Effective mass along ∇y from the ground state's density, in a base-centred orthorhombic lattice with space group Ccce

In the infinite continuum, H = −∇² + (∇²√ρ)/√ρ has ground state √ρ, where

ρ = 1 − 0.8 C₁ − 0.4 C₂
C₁ = cos x sin y sin z
C₂ = sin x cos y sin 2z

The coordinates are the phases of the reciprocal basis vectors, in which ∇² = ∂x² + 1.5∂y² + 2∂z². For small k along ∇y the lowest band is φ|k|². Bound φ = m/m*, which is also a mean-field condensate's superfluid fraction at this density.

Bounds are rounded outwards (lower ones down, upper ones up). Percentages come from the printed numbers.

For periodic u, the state √ρ exp(iκ(y + u)) has energy κ²J, where J = ⟨ρ|∇(y + u)|²⟩ is a mean over the cell. The best u is exact to order κ², so φ = min J/1.5. Subdividing the cell proves 0.19 ≤ ρ ≤ 1.81, so φ ≥ 0.19. By Cauchy–Schwarz, any conserved current also gives a lower bound. A uniform one gives φ ≥ 1/⟨1/ρ⟩ ≥ 0.87, and straight streamlines (Leggett) the mean of each line's harmonic mean, φ ≥ 0.88. At fixed y, ρ averages to 1, so no u(y) improves on φ ≤ 1.

Any u has a residual r = ∇·ρ∇(y + u), and correcting it would lower J by exactly ⟨r (−∇·ρ∇)⁻¹ r⟩. Replacing ρ there by its extremes puts the minimum between J − R/0.19 and J − R/1.81, where R = ⟨r (−∇²)⁻¹ r⟩. These twelve waves are needed, with −∇²f = tf:

wave | t | mean square
f₁ = cos x cos y sin z | 4.5 | 1/8
f₂ = sin x sin y sin 2z | 10.5 | 1/8
f₃ = sin 2x cos z | 6 | 1/4
f₄ = sin 2y | 6 | 1/2
f₅ = cos 2x sin 2y | 10 | 1/4
f₆ = sin 2x cos 2y cos z | 12 | 1/8
f₇ = sin 2y cos 2z | 14 | 1/4
f₈ = cos 2x sin 2y cos 2z | 18 | 1/8
f₉ = sin 2x cos 3z | 22 | 1/4
f₁₀ = sin 2x cos 2y cos 3z | 28 | 1/8
f₁₁ = sin 2y cos 4z | 38 | 1/4
f₁₂ = cos 2x sin 2y cos 4z | 42 | 1/8

∇y·∇C₁ = 1.5 f₁ and ∇y·∇C₂ = −1.5 f₂. So u = 0 has r = −1.2 f₁ + 0.6 f₂ and R = 1.2²×(1/8)/4.5 + 0.6²×(1/8)/10.5 ≈ 0.04429, giving 0.844 ≤ φ ≤ 0.984, which gains nothing from below. Next vary u in f₁ and f₂.

−∇·(C₁∇f₁) = (3/8) f₄ + (5/8) f₅ − (7/8) f₇ − (9/8) f₈
−∇·(C₂∇f₁) = (3/8) f₆ − f₉ − (11/8) f₁₀
−∇·(C₁∇f₂) = (3/4) f₃ − (9/8) f₆ − (7/4) f₉ + (17/8) f₁₀
−∇·(C₂∇f₂) = (3/8) f₄ − (5/8) f₅ − (19/8) f₁₁ + (21/8) f₁₂

With coefficients c₁ and c₂, J = 1.5 + 0.3 c₁ − 0.15 c₂ + 0.5625 c₁² + 1.3125 c₂². Near its minimum, u = −0.27 f₁ + 0.06 f₂ has J ≈ 1.45573 and
r = 0.015 f₁ − 0.03 f₂ + 0.036 f₃ − 0.072 f₄ − 0.15 f₅ − 0.0945 f₆ + 0.189 f₇ + 0.243 f₈ + 0.024 f₉ + 0.2505 f₁₀ − 0.057 f₁₁ + 0.063 f₁₂.
Then R ≈ 0.00253 (its largest parts being 25% from f₇, 22% from f₅ and 17% from f₄), so 0.9616 ≤ φ ≤ 0.9696. The best u has the symmetry of ∇y·∇ρ, and all such waves up to a cutoff give:

symmetrized waves in u | J/1.5 ≤ | φ ≥ | φ ≤ | width/(1 − φ) | time
5 with t ≤ 10.5 | 0.9698 | 0.9643 | 0.9693 | 16% | 3 ms
11 with t ≤ 18 | 0.9689 | 0.9672 | 0.9688 | 5.1% | 1 ms
25 with t ≤ 30 | 0.96861 | 0.96815 | 0.96857 | 1.3% | 1 ms
58 with t ≤ 54 | 0.968512 | 0.968438 | 0.968504 | 0.21% | 8 ms
128 with t ≤ 90 | 0.9684931 | 0.9684895 | 0.9684927 | 0.010% | 11 ms
282 with t ≤ 154 | 0.96849216 | 0.96849200 | 0.96849214 | 0.00044% | 12 ms

So 1.03253290 ≤ m*/m ≤ 1.03253306. Second order in ρ − 1 gives 1 − 0.04429/1.5, which is provably too high, by about 6.3% of 1 − φ. Along ∇x, φ lies in [0.9791, 0.9792], so that direction is lighter. Along ∇z, φ lies in [0.9457, 0.9458], so that direction is heavier.

Changing the modulation gives:

ρ | second order | certified φ
1 − 0.4 C₁ − 0.2 C₂ | 0.9926 | [0.9925, 0.9926]
1 − 0.4 C₂ | 0.9971 | [0.9971, 0.9972]
1 − 0.8 C₁ | 0.9733 | [0.9716, 0.9717]